Bound states of a waveguide junction with three leads

· · · A · · · ·
· · · B C · · ·
· · · D · · · ·
← E · F G · · ·
· H I J K L M N
· O · · · · P ·
· Q R · · · S T
· · ↓ · · · · ↓

A to T are unit squares. Each arrow continues its row or column to infinity. With hard walls, bound the eigenvalues λₙ of −∇² below the continuum.

Bounds are rounded outwards (lower ones down, upper ones up). Gaps and binding energies come from the printed numbers.

The leads are 1 wide, so the continuum's edge is π² = 9.869604. Hersch's method gives each shared border its own number p, and adds p∫ψ² over that border to the energy on one side and −p∫ψ² on the other, which changes nothing in total. Each piece then separates into intervals with these Robin coefficients at their ends (∞ at walls), and λ₁ is at least the lowest piece's level. The table gives each interval's two coefficients and its ground state, with rounded constants and coordinates measured within the piece, and adds up the exact levels, each rounded down.

piece | x ends: ground state | y ends: ground state | level ≥
A | (∞, ∞): sin(πx) | (−2.4, ∞): sinh(2.36(1−y)) | 9.86 − 5.56 = 4.30
B | (∞, 2.4): sin(2.36x) | (−1.3, 2.4): sinh(1.23(1−y) + 0.57) | 5.58 − 1.52 = 4.06
C | (−2.4, ∞): sinh(2.36(1−x)) | (∞, ∞): sin(πy) | −5.56 + 9.86 = 4.30
D | (∞, ∞): sin(πx) | (−2.4, 1.3): cosh(2.41(1−y) + 0.60) | 9.86 − 5.82 = 4.04
E | (2.41, ∞): sin(2.37(1−x)) | (−1.4, ∞): sinh(1.14(1−y)) | 5.59 − 1.31 = 4.28
F | (∞, 0.3): sin(1.74x) | (−0.2, 2.4): sin(0.982(1−y) + 0.39) | 3.03 + 0.96 = 3.99
G | (−0.3, ∞): sin(1.35(1−x)) | (−0.1, ∞): sin(1.50(1−y)) | 1.82 + 2.26 = 4.08
H | (∞, −0.5): sin(1.17x) | (2.4, 1.4): cos(1.66y − 0.96) | 1.35 + 2.76 = 4.11
I | (0.5, −2.4): cosh(2.42x + 0.21) | (∞, ∞): sin(πy) | −5.88 + 9.86 = 3.98
J | (2.4, −0.1): sin(1.06x + 0.42) | (∞, 0.2): sin(1.69y) | 1.12 + 2.85 = 3.97
K | (0.1, 2.4): sin(1.19(1−x) + 0.46) | (∞, 0.1): sin(1.63y) | 1.42 + 2.66 = 4.08
L | (−2.4, 1.3): cosh(2.41(1−x) + 0.60) | (∞, ∞): sin(πy) | −5.82 + 9.86 = 4.04
M | (−1.3, 2.4): sinh(1.23(1−x) + 0.57) | (2.4, ∞): sin(2.36(1−y)) | −1.52 + 5.58 = 4.06
N | (−2.4, ∞): sinh(2.36(1−x)) | (∞, ∞): sin(πy) | −5.56 + 9.86 = 4.30
O | (∞, ∞): sin(πx) | (1.2, −2.4): cosh(2.41y + 0.55) | 9.86 − 5.83 = 4.03
P | (∞, ∞): sin(πx) | (1.2, −2.4): cosh(2.41y + 0.55) | 9.86 − 5.83 = 4.03
Q | (∞, 1.4): sin(2.15x) | (∞, −1.2): sinh(0.790y) | 4.61 − 0.63 = 3.98
R | (−1.4, ∞): sinh(1.14(1−x)) | (2.41, ∞): sin(2.37(1−y)) | −1.31 + 5.59 = 4.28
S | (∞, 1.4): sin(2.15x) | (∞, −1.2): sinh(0.790y) | 4.61 − 0.63 = 3.98
T | (−1.4, ∞): sinh(1.14(1−x)) | (2.41, ∞): sin(2.37(1−y)) | −1.31 + 5.59 = 4.28

The leads at E, R and T, with p = −2.41, have π² − 2.41² ≥ 4.06. So λ₁ ≥ 3.97.

Cutting off a lead 1.5 widths down with a Robin wall of coefficient κ leaves a tail that costs at least its threshold minus κ². So λₙ is at least the smaller of that and the cut region's n-th level, which finite elements bound by Lehmann–Goerisch. The same functions, with tails that decay at the rate κ, give upper bounds. Binding is the edge minus the upper bound.

n | κ | lower | upper | binding/edge | gap/binding
1 | 2.356 | 4.31466 | 4.31469 | 56.3% | 0.00054%
2 | 1.503 | 7.60978 | 7.60999 | 22.9% | 0.0093%
3 | 1.405 | 7.89466 | 7.89488 | 20.0% | 0.011%
4 | 1.336 | 8.08309 | 8.08318 | 18.1% | 0.0050%
5 | 1.136 | 8.57690 | 8.57703 | 13.1% | 0.010%
6 | 1.09 | 8.67988 | 8.68001 | 12.1% | 0.011%
7 | 0.6906 | 9.39234 | 9.39245 | 4.83% | 0.023%
8 | 0.06337 | 9.86542 | 9.86557 | 0.041% | 3.7%

Neumann cuts at the arrows' tails leave level 9 at or above 10.36, so exactly eight levels lie below the edge. The maps give the trial probabilities in percent (uncertified), with the sign of ψ, or ± where both signs matter.

n = 1, with under 1% in the leads:
 ·  · <1  ·  ·  ·  ·
 ·  · <1 <1  ·  ·  ·
 ·  ·  1  ·  ·  ·  ·
<1  · 26 22  ·  ·  ·
<1  1 25 24  1 <1 <1
<1  ·  ·  ·  · <1  ·
<1 <1  ·  ·  · <1 <1

n = 2, with 4% in the leads:
  ·   ·  <1   ·   ·   ·   ·
  ·   ·  <1  <1   ·   ·   ·
  ·   ·  <1   ·   ·   ·   ·
+18   ·  <1  <1   ·   ·   ·
+52 +13  +1  <1  <1  <1  <1
 +9   ·   ·   ·   ·  <1   ·
 +2  +1   ·   ·   ·  <1  <1

n = 3, with 1% in the leads:
  ·   ·  <1   ·   ·   ·   ·
  ·   ·  −1  <1   ·   ·   ·
  ·   ·  <1   ·   ·   ·   ·
 <1   ·  −1  <1   ·   ·   ·
 <1  <1  <1  +1 +10 +50  +6
 <1   ·   ·   ·   · +19   ·
 <1  <1   ·   ·   ·  +7  +4

n = 4, with under 1% in the leads:
  ·   ·  +8   ·   ·   ·   ·
  ·   · +62 +13   ·   ·   ·
  ·   · +13   ·   ·   ·   ·
 <1   ·  +1  <1   ·   ·   ·
 <1  <1  <1  −1  <1  +1  <1
 <1   ·   ·   ·   ·  +1   ·
 <1  <1   ·   ·   ·  <1  <1

n = 5, with 14% in the leads:
  ·   ·  <1   ·   ·   ·   ·
  ·   ·  <1  <1   ·   ·   ·
  ·   ·  <1   ·   ·   ·   ·
 −2   ·  <1  <1   ·   ·   ·
 −2  −1  <1  <1  <1  <1  <1
 +8   ·   ·   ·   ·  <1   ·
+35 +38   ·   ·   ·  <1  <1

n = 6, with 14% in the leads:
  ·   ·  <1   ·   ·   ·   ·
  ·   ·  <1  <1   ·   ·   ·
  ·   ·  <1   ·   ·   ·   ·
 <1   ·  +1  <1   ·   ·   ·
 <1  <1  <1  −1  −3  −9  −2
 <1   ·   ·   ·   ·  ±4   ·
 <1  <1   ·   ·   · +30 +36

n = 7, with 2% in the leads:
  ·   ·  <1   ·   ·   ·   ·
  ·   ·  +2  +1   ·   ·   ·
  ·   ·  −4   ·   ·   ·   ·
 +1   · −22  ±6   ·   ·   ·
 <1  −3  −8 +35  +9  −4  −1
 <1   ·   ·   ·   ·  −1   ·
 <1  <1   ·   ·   ·  <1  +1

n = 8, with 74% in the leads:
 ·  · <1  ·  ·  ·  ·
 ·  · <1 <1  ·  ·  ·
 ·  · −2  ·  ·  ·  ·
−5  · −4 −2  ·  ·  ·
±1 +4 +6 +1 <1 <1 <1
+1  ·  ·  ·  · <1  ·
<1 <1  ·  ·  · <1 <1